How many s, p, d, f and g electrons does Bi¹⁸⁺ have?

The bismuth ion Bi¹⁸⁺ has 65 electrons and a fixed nucleus, with H = Σᵢ(−½∇ᵢ² − 83/rᵢ) + W (continuum, nonrelativistic, atomic units), where W sums 1/rᵢⱼ over 2080 pairs. Let n count the electrons with orbital angular momentum l. Bound ⟨n⟩ in an exact ground state, of energy E.

Bounds are rounded outwards (lower ones down, upper ones up). The gap and percentages come from the printed numbers.

The Hartree–Fock determinant [Kr] 4d¹⁰ 4f¹⁴ 5s² 5p³ ⁴S° gives E ≤ −19982. So for any number t, a lower bound L on H + tn gives, in the ground state, t⟨n⟩ ≥ L − E ≥ L + 19982. Smearing the 65 electrons to Gaussians of width s lowers their repulsion, and their difference from a screening charge (charges q shaped like exp(−r²/a²)) has a positive Coulomb energy. Dropping that square gives Onsager's inequality W ≥ Σᵢu(rᵢ) − D, with u(r) = maxₛ[Σq erf(r/√(a² + s²))/r − 1/(√(2π)s)] and D = ΣΣqq′/√(π(a² + a′²)). That leaves independent electrons, whose lowest levels we add up. At t = 0, (q, a) = (2.1, 0.019), (7.9, 0.06), (19.1, 0.16), (35.1, 0.41) gives D ≤ 6867.24 (the unrounded sum of self-energies near 92.6, 415, 910, 1199 and cross terms near 297, 281, 203, 996, 755, 1719). At a few radii, with one term for each Gaussian and the smeared electron's self-energy last, adding the terms as rounded:

r | best s | u(r) | screened charge 83 − ru
0.01 | 0.012 | 99 + 144 + 134 + 97 − 33 = 441 | 78.6
0.03 | 0.018 | 63 + 132 + 132 + 96 − 22 = 401 | 71.0
0.1 | 0.038 | 21.0 + 75.3 + 116.5 + 94.3 − 10.5 = 296.6 | 53.3
0.3 | 0.089 | 7.0 + 26.3 + 62.4 + 80.5 − 4.5 = 171.7 | 31.5
1 | 0.36 | 2.10 + 7.90 + 19.09 + 34.77 − 1.11 = 62.75 | 20.3

Lower bounds on the filled levels of −½∇² − 83/r + u are 1s² −3019.75, 2s² −528.12, 2p⁶ −511.14, 3s² −139.91, 3p⁶ −131.49, 3d¹⁰ −115.38, 4s² −43.93, 4p⁶ −40.11, 4d¹⁰ −32.90, 4f¹⁴ −22.97, 5s² −18.88, 5p³ −17.36, so E ≥ −13454.08 − 6867.24 ≥ −20322. That gap, 340 or 1.7% of the upper bound's size, gets divided by t, so t can't be small, while a large t distorts the atom.

The term tn shifts every level of one l by t, so t > 0 bounds the count from below and t < 0 from above. Each time the screening is refitted and the levels are refilled. An l that the determinant leaves empty is only lowered. The table has the best t tried from a round series, and, if that gives information, a smaller and a larger one.

l | t | L | count
s | 200 | −19205 | ≥ 3.8
s | 500 | −18005 | ≥ 3.9
s | 1000 | −16952 | ≥ 3.0
s | −20 | −20560 | ≤ 28.9
s | −50 | −21200 | ≤ 24.4
s | −100 | −22955 | ≤ 29.8
p | 50 | −19552 | ≥ 8.6
p | 100 | −18952 | ≥ 10.3
p | 200 | −18174 | ≥ 9.0
p | −20 | −20816 | ≤ 41.7
p | −50 | −21887 | ≤ 38.1
p | −100 | −24262 | ≤ 42.8
d | 50 | −19600 | ≥ 7.6
d | 100 | −19100 | ≥ 8.8
d | 200 | −18847 | ≥ 5.6
d | −20 | −20860 | ≤ 43.9
d | −50 | −22021 | ≤ 40.8
d | −100 | −24352 | ≤ 43.7
f | 3000 | −20158 | ≥ −0.1 (no information)
f | −15 | −20573 | ≤ 39.4
f | −30 | −20909 | ≤ 30.9
f | −70 | −22278 | ≤ 32.8
g | −15 | −20348 | ≤ 24.4
g | −30 | −20559 | ≤ 19.3
g | −70 | −21720 | ≤ 24.9

With the s levels lowered by 50, (q, a) = (4, 0.027), (17.3, 0.1), (27.3, 0.33), (14, 2.7) gives D ≤ 5314.97 and, per electron, the lower bounds 1s² −3102.14, 2s² −609.07, 2p⁶ −541.87, 3s² −220.74, 3p⁶ −162.36, 3d¹⁰ −146.35, 4s² −118.11, 5s² −84.18, 6s² −69.73, 4p⁶ −64.31, 7s² −62.31, 8s² −58.14, 4d¹⁰ −57.33, 9s² −55.68, 10s² −54.18, 11s² −53.22, 12s² −52.56, 13s² −52.09, 14s −51.74, so H + tn ≥ −15884.08 − 5314.97 ≥ −21200. Compared with t = 0, the filling has 2 more in 6s, 2 more in 7s, 2 more in 8s, 2 more in 9s, 2 more in 10s, 2 more in 11s, 2 more in 12s, 2 more in 13s and 1 more in 14s, with 14 fewer in 4f and 3 fewer in 5p. Hence the s count is ≤ (−21200 + 19982)/(−50) ≤ 24.4.

With the d levels raised by 100, (q, a) = (2.8, 0.022), (10.1, 0.074), (26.6, 0.21), (24.9, 0.61) gives D ≤ 6363.83 and, per electron, the lower bounds 1s² −3033.55, 2s² −539.77, 2p⁶ −523.17, 3s² −149.34, 3p⁶ −141.07, 4s² −50.65, 4p⁶ −46.83, 4f¹⁴ −29.86, 3d¹⁰ −25.26, 5s² −21.34, 5p⁶ −19.69, 5f⁷ −12.99, so H + tn ≥ −12735.43 − 6363.83 ≥ −19100. Compared with t = 0, the filling has 3 more in 5p and 7 more in 5f, with 10 fewer in 4d. Hence the d count is ≥ (−19100 + 19982)/100 ≥ 8.8.

With the f levels lowered by 30, (q, a) = (3.1, 0.023), (10.7, 0.079), (27.7, 0.22), (23, 0.65) gives D ≤ 6379.99 and, per electron, the lower bounds 1s² −3032.55, 2s² −539.13, 2p⁶ −522.50, 3s² −148.88, 3p⁶ −140.57, 3d¹⁰ −124.70, 4f¹⁴ −59.80, 4s² −50.66, 4p⁶ −46.84, 5f¹⁴ −43.07, 4d −39.65, so H + tn ≥ −14528.73 − 6379.99 ≥ −20909. Compared with t = 0, the filling has 14 more in 5f, with 9 fewer in 4d, 2 fewer in 5s and 3 fewer in 5p. Hence the f count is ≤ (−20909 + 19982)/(−30) ≤ 30.9.

Taking the best rows, and that each count lies between 0 and 65:

l | determinant | certified
s | 2 + 2 + 2 + 2 + 2 | 3.9 to 24.4
p | 6 + 6 + 6 + 3 | 10.3 to 38.1
d | 10 + 10 | 8.8 to 40.8
f | 14 | 0.0 to 30.9
g | 0 | 0.0 to 19.3

The lower bounds account for 23.0 of the 65 electrons, or 35%. The table shows a positive mean count for s, p and d, and leaves that open for f and g.